Bosons in a Landau level at ν = 6 with V₀ and V₂ repulsion: bounds in the thermodynamic limit

Bosons are restricted to a Landau level of the infinite plane, at filling ν = 6. Pairs of relative angular momentum m have the energies V₀ = 1 and V₂ = 1, and the others none. The magnetic length is 1. Bound e, the least energy per particle of a translation-invariant state.

Bounds are rounded outwards (lower ones down, upper ones up). Gaps come from the printed numbers.

Uncorrelated bosons have e₀ = 2ν Σ V_m = 24. A condensate with one vortex per cell has e = ν Σ_G u(G) over the reciprocal lattice, with u = Σ V_m L_m(G²) exp(−G²/2) = (2 − 2 G² + (1/2) G⁴) exp(−G²/2). Averaged over translations, these bound e from above. Each u is taken at the unrounded G, and r collects the further shells and the rounding.
Triangular, G ≈ 0, 2.69, 4.67, 5.39: 6·[2 + 6·0.367 + 6·0.00367 + 6·0.000182 + r] ≤ 25.36, with r ≈ 0.0002.
Square, G ≈ 0, 2.51, 3.54, 5.01: 6·[2 + 4·0.396 + 4·0.104 + 4·0.000933 + r] ≤ 24.05, with r ≈ 0.003.
Rectangular of aspect 2.5 (the best of 32 further shapes), G ≈ 0, 1.59, 3.17, 3.96: 6·[2 + 2·0.0375 + 2·0.213 + 2·0.0365 + r] ≤ 15.84, with r ≈ 0.066.

The pair projector on m has the Fourier transform 4π L_m(q²) exp(−q²/2), with Laguerre's L_m. A positive-definite interaction costs at least its Hartree energy less its self-energy, which for that projector is ν − (−1)^m per particle. Pairs with odd m don't occur, so their energies can be changed freely, and the others can be lowered. So use any pair energies w_m with w_m ≤ V_m for even m and P(x) = Σ w_m L_m(x) ≥ 0 for x = q² ≥ 0. Then e ≥ 5 Σ_even w_m + 7 Σ_odd w_m.
With w₀, …, w₃ = 1, 0.23, 0.73, 0, Σ w_m L_m(x) = 1.96 − 1.69 x + 0.73 x²/2!. An exact root count shows P ≥ 0, with a local minimum of 0.0038 at q ≈ 1.52. So e ≥ 5·1.73 + 7·0.23 ≥ 10.26.
With w₀, …, w₅ = 1, 0.24, 0.67, 0.22, 0, −0.02, Σ w_m L_m(x) = 2.11 − 2.14 x + 1.13 x²/2! − 0.02 x³/3! − 0.1 x⁴/4! + 0.02 x⁵/5!. An exact root count shows P ≥ 0, with local minima of 0.0011 at q ≈ 1.43 and 0.53 at q ≈ 4.02. So e ≥ 5·1.67 + 7·0.44 ≥ 11.43.

The table gives the best such bound, with w_m to six places, as more m are used, so its rows are separate certificates that can beat the more coarsely rounded working above. It also describes the dual optimum (uncertified): the rings where P = 0, which carry all its structure factor, and its pairs per particle in each channel, which would be 12 without correlations.
m ≤ | e ≥ | gap | first rings, q | pairs, m = 0, 2, … | time
1 | 5.00 | 133% | – | 5.00 | 0.1 s
3 | 10.27 | 68% | 1.52 | 10.3, 0 | 0.9 s
5 | 11.44 | 54% | 1.43, 4.04 | 11.4, 0, 18.7 | 0.7 s
7 | 11.44 | 54% | 1.43, 4.04 | 11.4, 0, 18.7, 11.8 | 0.7 s
9 | 11.51 | 53% | 1.43, 3.90 | 11.5, 0, 17.8, 19.6 | 0.6 s
13 | 11.53 | 53% | 1.43, 3.84, 4.85 | 11.5, 0, 17.5, 20.5 | 0.6 s
21 | 11.54 | 53% | 1.42, 3.82, 4.68 | 11.6, 0, 17.4, 20.6 | 0.9 s
33 | 11.54 | 53% | 1.42, 3.81, 4.66 | 11.6, 0, 17.4, 20.6 | 1 s
So 11.54 ≤ e ≤ 15.84, with the lower bound from the row m ≤ 21, whose own certificate isn't printed. Gaps are shares of e₀ − 15.84 = 8.16, and include the trial state's error.

Other fillings, with m ≤ 21:
ν | e ≥ | e ≤ | best state tried
2/3 | 0.49 | 1.76 | rectangular of aspect 2.5
3/2 | 2.14 | 3.96 | rectangular of aspect 2.5
3 | 5.22 | 7.92 | rectangular of aspect 2.5
20 | 41.40 | 52.80 | rectangular of aspect 2.5